Quantum bond vibrations in the dication of heptalene, C₁₂H₁₀²⁺

In a Su–Schrieffer–Heeger model without Coulomb terms, 10 π electrons in all, each of spin ½, move on 12 carbon atoms, bonded along 1–2–3–4–5–6–7–8–9–10–11–12–1, 4–10. The one-electron matrix h has −t on each of the 13 bonds, and each t is the coordinate of its own untruncated oscillator, with the potential (t − 1)²/κ and the quantum ω. In units of an unstrained bond's hopping, κ = 0.8 and ω = 0.1. Enclose the ground energy E, counted from the free oscillators' zero-point energy.

Bounds are rounded outwards (lower ones down, upper ones up), and both terms of a bond's energy are rounded so as to lower it. The tables' gaps come from the printed numbers.

At t = 1, det(x + h) = x(x − 1)(x + 1)(x² − 3)(x³ + x² − 3x − 1)(x⁴ − x³ − 5x² + 3x + 4). The occupied Hückel levels are −2.278, −1.732, −1.481, −1.317, −1.000, which before rounding give −15.618. A Lewis structure that doubles 1–12, 2–3, 4–5, 6–7, 8–9, at t = 1.8, gives E ≤ −5·2.8 = −14.

At any geometry the electrons' energy is at least −tr|X| − 2μ, with X = h − μ, and tr|X| ≤ tr(A + XA⁻¹X)/2 for every matrix A > 0. That is quadratic in the t's, so H lies above a set of softened harmonic oscillators. For μ = 0 and a diagonal A, each atom adds −A/2. A bond gains −ct², with c the mean of 1/A on its two atoms, and its ground energy is −c/(1 − κc) + (ω/2)(√(1 − κc) − 1).
A = 2.3, as in McClelland's bound, gives E ≥ −12·1.15 − 13(0.6667 + 0.0097) = −22.5932. Better, take A = 2.2 on the ten atoms with two bonds and 2.6 on the two atoms with three bonds:
eight bonds of type 2–2: c = 5/11, 1 − κc = 7/11, energy −0.7143 − 0.0102
four bonds of type 2–3: c = 60/143, 1 − κc = 95/143, energy −0.6316 − 0.0093
one bond of type 3–3: c = 5/13, 1 − κc = 9/13, energy −0.5556 − 0.0084
So E ≥ −(10·2.2 + 2·2.6)/2 − 8·0.7245 − 4·0.6409 − 1·0.564 = −22.5236.

From above, relaxing the bonds to t = 1 + κp, with p the bond order, moves the levels to −3.32, −2.61, −2.20, −1.92, −1.55, at an elastic cost of 3.799. From the unrounded levels, that determinant gives E ≤ −19.413, and mixing in states with one phonon and one electron–hole pair gives E ≤ −19.462 (30 ms). The unrounded levels' HOMO–LUMO gap goes from 1.000 to 1.549. The tables give upper minus lower bound relative to the upper bound's gain over Hückel, here 3.844. The choice A = |X|, with μ at the Fermi level, makes the inequality exact at one geometry. At the relaxed one its diagonal is 2.00, 2.06, 1.97, 2.33, 1.97, 2.06, 2.00, 2.06, 1.97, 2.33, 1.97, 2.06. The first two rows are worked above, and each later bound is a separate certificate with a full matrix A.
A | E ≥ | gap
a number | −22.5932 | 81%
by number of bonds | −22.5236 | 80%
|X| with every t ≈ 1.48 | −19.644 | 4.7%
|X| at the relaxed geometry | −19.610 | 3.9%
optimized (80 ms) | −19.608 | 3.8%

At the relaxed geometry the comparison potential touches the true one and is convex, so for classical nuclei that geometry is the global minimum (to 10⁻⁶ in energy). The optimized A leaves frequencies of 0.60, 0.61, 0.63, 0.65, 0.66, 0.69, 0.72, 0.73, 0.74, 0.78, 0.78, 0.79, 0.81 times ω. Against the determinant it loses 0.195, 1.3% of that in the potential's minimum and 98.7% in zero-point energy, while the phonon admixture gains 0.049. Uncertified:
bonds | Hückel p | relaxed t | mean t in the lower bound
1–2, 1–12, 6–7, 7–8 | 0.62 | 1.49 | 1.49
2–3, 5–6, 8–9, 11–12 | 0.67 | 1.55 | 1.54
3–4, 4–5, 9–10, 10–11 | 0.54 | 1.42 | 1.42
4–10 | 0.50 | 1.41 | 1.41

one change | range of relaxed t | E ≥, relaxed A | E ≥, optimized A | E ≤ | gap
ω = 0.03 | as above | −19.473 | −19.473 | −19.428 | 1.2%
ω = 0.3 | as above | −20.003 | −19.981 | −19.546 | 11%
ω = 0.5 | as above | −20.395 | −20.339 | −19.618 | 18%
ω = 1 | as above | −21.376 | −21.184 | −19.761 | 34%
κ = 0.1 | 1.05 to 1.07 | −16.122 | −16.122 | −16.100 | 4.6%
κ = 0.2 | 1.10 to 1.14 | −16.624 | −16.624 | −16.582 | 4.4%
κ = 0.3 | 1.15 to 1.20 | −17.125 | −17.124 | −17.063 | 4.2%
κ = 1.2 | 1.62 to 1.83 | −21.588 | −21.582 | −21.376 | 3.6%
κ = 1.5 | 1.77 to 2.04 | −23.071 | −23.061 | −22.811 | 3.5%